Bound states of a network with eight attractive vertices and four leads

The wires are AB, BC, CD, CE, CF, DN, FG, GH, HI, JK, JL of length 1; HJ, KN, LM of length 2. Half-infinite leads start at F, G, K and M. A continuous ψ has the energy ∫ψ′² + Σαψ(vertex)², with α = −3 at D, H, I and K; α = −2 at C, J, L and N; α = 0 at E, F and G; α = 2 at A, B and M. Count the levels λ = −κ² below the continuum, and bound them.

Bounds on λ and κ are rounded outwards (lower ones down, upper ones up), and for the supersolution κ coth κℓ is rounded down and κ/sinh κℓ up. Percentages and factors come from the printed bounds, and are rounded up.

For given vertex values, named after the vertices, the least energy is approached with ψ linear on the wires and nearly constant on the leads:

3A² + 4B² + 2C² − D² + E² + 2F² + 2G² − H²/2 − 2I² + J²/2 − 3K²/2 − L²/2 + 5M²/2 − N²/2 − 2AB − 2BC − 2CD − 2CE − 2CF − 2DN − 2FG − 2GH − 2HI − HJ − 2JK − 2JL − KN − LM
= 3(A − B/3)² + (11/3)(B − 3C/11)² + (E − C)² − 2(I + H/2)² + (5/2)(M − L/5)² − (3/5)(L + 5J/3)² + (8/11)(C − 11D/8 − 11F/8)² − (19/8)(D + 11F/19 + 8N/19)² + (27/19)(F − 19G/27 + 11N/27)² + (35/27)(G − 27H/35 + 11N/35)² − (27/35)(H + 35J/54 − 11N/27)² + (269/108)(J − 108K/269 − 22N/269)² − (1023/538)(K + 313N/1023)² − (157/1023)N².

With six negative squares, there are exactly six negative levels.

Cutting every wire at its midpoint lowers all levels, and forcing ψ = 0 at a vertex's neighbours raises the lowest. Either way, each attractive vertex is left at the centre of a star, whose κ solves one equation.

vertex | cut star | pinned star
C | κ[4 tanh(κ/2)] = 2, κ ≤ 1.044 | unbound: Σ1/ℓ = 4 ≥ 2
D | κ[2 tanh(κ/2)] = 3, κ ≤ 1.981 | κ[2 coth(κ)] = 3, κ ≥ 1.28
H | κ[2 tanh(κ/2) + tanh(κ)] = 3, κ ≤ 1.421 | κ[2 coth(κ) + coth(2κ)] = 3, κ ≥ 0.631
I | κ[tanh(κ/2)] = 3, κ ≤ 3.244 | κ[coth(κ)] = 3, κ ≥ 2.98
J | κ[2 tanh(κ/2) + tanh(κ)] = 2, κ ≤ 1.107 | unbound: Σ1/ℓ = 5/2 ≥ 2
K | κ[1 + tanh(κ/2) + tanh(κ)] = 3, κ ≤ 1.249 | κ[1 + coth(κ) + coth(2κ)] = 3, κ ≥ 0.854
L, N | κ[tanh(κ/2) + tanh(κ)] = 2, κ ≤ 1.362 | κ[coth(κ) + coth(2κ)] = 2, κ ≥ 0.742

So −10.6 ≤ λ₁ ≤ −8.88.

For given vertex values, the least energy plus κ²∫ψ² is a quadratic form. Its matrix Q has the diagonal α + κ×(leads) + Σκ coth κℓ and the off-diagonals −κ/sinh κℓ. At κ = 3.01, (κ coth κℓ, κ/sinh κℓ) is (3.024, 0.298) for ℓ = 1; (3.010, 0.015) for ℓ = 2. Rounded down and applied to (1, 1, 1, 1, 1, 1, 1, 3, 50, 1, 1, 1, 1, 1), Q gives

A: 5.024×1 − 0.298×1 = 4.726
B: 8.048×1 − 0.298×(1 + 1) = 7.452
C: 10.096×1 − 0.298×(1 + 1 + 1 + 1) = 8.904
D: 3.048×1 − 0.298×(1 + 1) = 2.452
E: 3.024×1 − 0.298×1 = 2.726
F: 9.058×1 − 0.298×(1 + 1) = 8.462
G: 9.058×1 − 0.298×(1 + 3) = 7.866
H: 6.058×3 − 0.298×(1 + 50) − 0.015×1 = 2.961
I: 0.024×50 − 0.298×3 = 0.306
J: 7.058×1 − 0.015×3 − 0.298×(1 + 1) = 6.417
K: 6.044×1 − 0.298×1 − 0.015×1 = 5.731
L: 4.034×1 − 0.298×1 − 0.015×1 = 3.721
M: 8.020×1 − 0.015×1 = 8.005
N: 4.034×1 − 0.298×1 − 0.015×1 = 3.721

Such a positive vector with no negative row (a supersolution) makes Q positive semidefinite, so λ₁ ≥ −9.0601. In general Q has one negative pivot for each level below −κ². Take the pivots from A to N.

At κ = 3 they are 5.01, 8.01, 10.0, 3.02, 3.01, 9.02, 9.02, 6.02, 1.2×10⁻⁵, 6.99, 6.00, 4.00, 8.00, 3.99, and at 2.999 the negative one is I's −0.00099, so −9.0000 ≤ λ₁ ≤ −8.9940.
At κ = 1.589 they are 3.73, 5.33, 4.82, 0.359, 1.61, 4.91, 4.95, 1.96, −1.51, 3.04, 1.76, 1.16, 5.17, 0.0088, and at 1.588 the negative ones are I's −1.5 and N's −0.00085, so −2.5250 ≤ λ₂ ≤ −2.5217.
At κ = 1.164 they are 3.42, 4.64, 3.52, −0.353, 1.33, 3.90, 3.83, 0.848, −2.35, 1.98, 0.437, 0.027, 2.41, 0.210, and at 1.163 the negative ones are D's −0.35, I's −2.4 and N's −0.85, so −1.3549 ≤ λ₃ ≤ −1.3525.
At κ = 0.848 they are 3.23, 4.21, 2.73, −0.832, 1.04, 3.08, 3.05, 0.105, −9.27, 1.18, −0.688, 0.120, 2.89, 0.015, and at 0.847 the negative ones are D's −0.83, I's −9.4, K's −0.69 and N's −0.027, so −0.7192 ≤ λ₄ ≤ −0.7174.
At κ = 0.587 they are 3.11, 3.94, 2.22, −1.18, 0.848, 2.46, 2.45, −0.429, 0.194, −2.72, −0.261, 0.565, 3.01, 0.027, and at 0.586 the negative ones are D's −1.2, H's −0.43, J's −2.9, K's −0.28 and N's −0.042, so −0.3446 ≤ λ₅ ≤ −0.3433.
At κ = 0.207 they are 3.01, 3.70, 1.79, −1.52, 0.663, 1.70, 1.65, −1.04, −1.04, 0.992, −2.24, −1.01, 2.97, 5.6×10⁻⁵, and at 0.206 the negative ones are D's −1.5, H's −1.0, I's −1.0, K's −2.2, L's −1.0 and N's −0.0011, so −0.04285 ≤ λ₆ ≤ −0.04243.

Against those upper bounds, κ² of the deepest cut stars overstates the binding energies by at most 18%, 56%, 50%, a factor of 2.6, a factor of 5.5 and a factor of 37, and the supersolution, with κ set just above the numerical ground state's, overstates the first by at most 0.74%.